Forces and potentials from energy bounds for ¹Σg⁺ and ³Σu⁺ in two electrons on two charges 3/4 at R = 5 bohr

Two electrons move in the continuum around fixed point charges: X(1) and X(2) are a distance R apart, where R = 5. In atomic units Ĥ = h₁ + h₂ + 1/r₁₂, with h = −∇²/2 − (3/4)/r_X(1) − (3/4)/r_X(2). Energies omit the Coulomb energy among the centres, (9/16)/5 = 0.1125. The point group is D∞h, of whose rotations about the z axis only multiples of 45° are used to sort the states. In each of the sectors ¹Σg⁺ (totally symmetric) and ³Σu⁺ (transforming like z), the levels are E₀ ≤ E₁ ≤ …, with each multiplet counted once. What does an enclosure of E₀ prove about the exact state?

Bounds are rounded outwards (lower ones and ρ down, upper ones up), and the factor 2λ + 2c − s is rounded up. Relative widths come from the printed numbers.

Certified lower bounds on the levels of h include −0.4613 (1σg), −0.3933 (1σu), −0.1662 (2σg) and −0.1392 (2σu). Their sums bound the levels of Ĥ, as the repulsion is positive. Bazley's projection, 1/r₁₂ ≥ (Q r₁₂ Q)⁻¹ with Q spanned by the pairs of 36 orbitals, restores part of it:

sector | some low configurations without repulsion | Bazley's E₀ ≥ | Bazley's E₁ ≥
¹Σg⁺ | (1σg)² −0.9226, (1σu)² −0.7866, 1σg 2σg −0.6275 | −0.6764 | −0.5183
³Σu⁺ | 1σg 1σu −0.8546, 1σg 2σu −0.6005, 1σu 2σg −0.5595 | −0.6624 | −0.5183

A normalized ψ of K correlated Gaussians has λ = ⟨Ĥ⟩ and r = (Ĥ − λ)ψ. Even with half its kinetic energy, h is certified to stay above −0.77. So with T the electrons' kinetic energy and any s > 0, Ĥ + c ≥ (T + s)/2 for c = 1.54 + s/2. Given ρ ≤ E₁ and μ ≥ ⟨r|(Ĥ + c)⁻¹|r⟩, the weighted Temple inequality bounds λ − E₀ by ε = μ(ρ + c)/(ρ − λ). Where Bazley's bound on E₀ is closer, ε is the distance to that. The part χ of ψ orthogonal to the exact state lies above ρ and has ⟨χ|Ĥ − E₀|χ⟩ ≤ ε, so ‖χ‖² ≤ b = ε/(ρ − λ) and ⟨χ|T|χ⟩ ≤ τ = 2ε + (2λ + 2c − s)b. By hydrogen's inequality ⟨χ|1/r|χ⟩ ≤ ‖χ‖‖∇χ‖, its 1/r₁₂ is at most √(bτ), and its Σ1/r over both electrons twice that. For an operator A ≥ 0, √⟨A⟩ obeys the triangle inequality, so the exact mean lies between the two values (√⟨ψ|A|ψ⟩ ± √⟨χ|A|χ⟩)², once the larger is divided by 1 − b. Each step is rounded outwards, with μ covering the rounding of λ, and each ± has one more unit in its last digit for the rounding of the root before it.

¹Σg⁺ has ρ = −0.519, s = 0.5 and c = 1.79. Some smaller bases give:

K | λ | μ | ε | b | τ | √(T in ψ) ± √τ | exact T
16 | −0.67403 | 0.000341 | 0.00237 | 0.0153 | 0.0314 | 0.718 ± 0.179 | [0.29, 0.82]
32 | −0.674156 | 3.50×10⁻⁵ | 0.000287 | 0.00185 | 0.00380 | 0.7179 ± 0.0618 | [0.43, 0.61]
64 | −0.6741694 | 2.03×10⁻⁶ | 0.0000167 | 0.000108 | 0.000222 | 0.7178 ± 0.0150 | [0.493, 0.538]

At K = 128 (12 s), λ = −0.67417009 and μ = 1.64×10⁻⁷. Rounding up, ε = 0.00000135, b = 0.00000135/0.15517009 = 8.71×10⁻⁶, τ = 2·0.00000135 + 1.74·8.71×10⁻⁶ = 1.79×10⁻⁵ and √(bτ) = 1.25×10⁻⁵.

A | mean in ψ | its root ± √(bound in χ) | exact mean | relative width
T | 0.515301 | 0.71784 ± 0.00425 | [0.509, 0.522] | 2.5%
1/r₁₂ | 0.198616 | 0.44566 ± 0.00355 | [0.1954, 0.2018] | 3.2%
Σ1/r_X(1) | 0.925391 | 0.96197 ± 0.00501 | [0.915, 0.936] | 2.3%

³Σu⁺ has ρ = −0.519, s = 0.5 and c = 1.79. Some smaller bases give:

K | λ | μ | ε | b | τ | √(T in ψ) ± √τ | exact T
16 | −0.66066 | 0.000237 | 0.00174 | 0.0123 | 0.0252 | 0.758 ± 0.160 | [0.35, 0.86]
32 | −0.660751 | 1.94×10⁻⁵ | 0.000174 | 0.00123 | 0.00252 | 0.7582 ± 0.0503 | [0.50, 0.66]
64 | −0.66075899 | 1.10×10⁻⁶ | 0.00000987 | 6.97×10⁻⁵ | 0.000143 | 0.7582 ± 0.0121 | [0.556, 0.594]

At K = 128 (12 s), λ = −0.660759366 and μ = 1.10×10⁻⁷. Rounding up, ε = 0.000000987, b = 0.000000987/0.141759366 = 6.97×10⁻⁶, τ = 2·0.000000987 + 1.76·6.97×10⁻⁶ = 1.43×10⁻⁵ and √(bτ) = 9.99×10⁻⁶.

A | mean in ψ | its root ± √(bound in χ) | exact mean | relative width
T | 0.574885 | 0.75821 ± 0.00380 | [0.569, 0.581] | 2.1%
1/r₁₂ | 0.182768 | 0.42751 ± 0.00318 | [0.1800, 0.1855] | 3.0%
Σ1/r_X(1) | 0.945608 | 0.97242 ± 0.00448 | [0.936, 0.955] | 2.0%

The total energy E is E₀ ∈ [λ − ε, λ] plus the centres' own 0.1125. The virial theorem gives the force on a uniform stretch, −R dE/dR = E + ⟨T⟩:

state | E | E + ⟨T⟩ | dE/dR | the frame tends to
¹Σg⁺ | [−0.5617, −0.5616] | [−0.0527, −0.0396] | [0.0079, 0.0106] | shrink
³Σu⁺ | [−0.5483, −0.5482] | [0.0207, 0.0328] | [−0.0066, −0.0041] | expand

The exact means are ordered (with overlapping ones in braces) as follows.
T: ¹Σg⁺ < ³Σu⁺
1/r₁₂: ³Σu⁺ < ¹Σg⁺
Σ1/r_X(1): {¹Σg⁺, ³Σu⁺}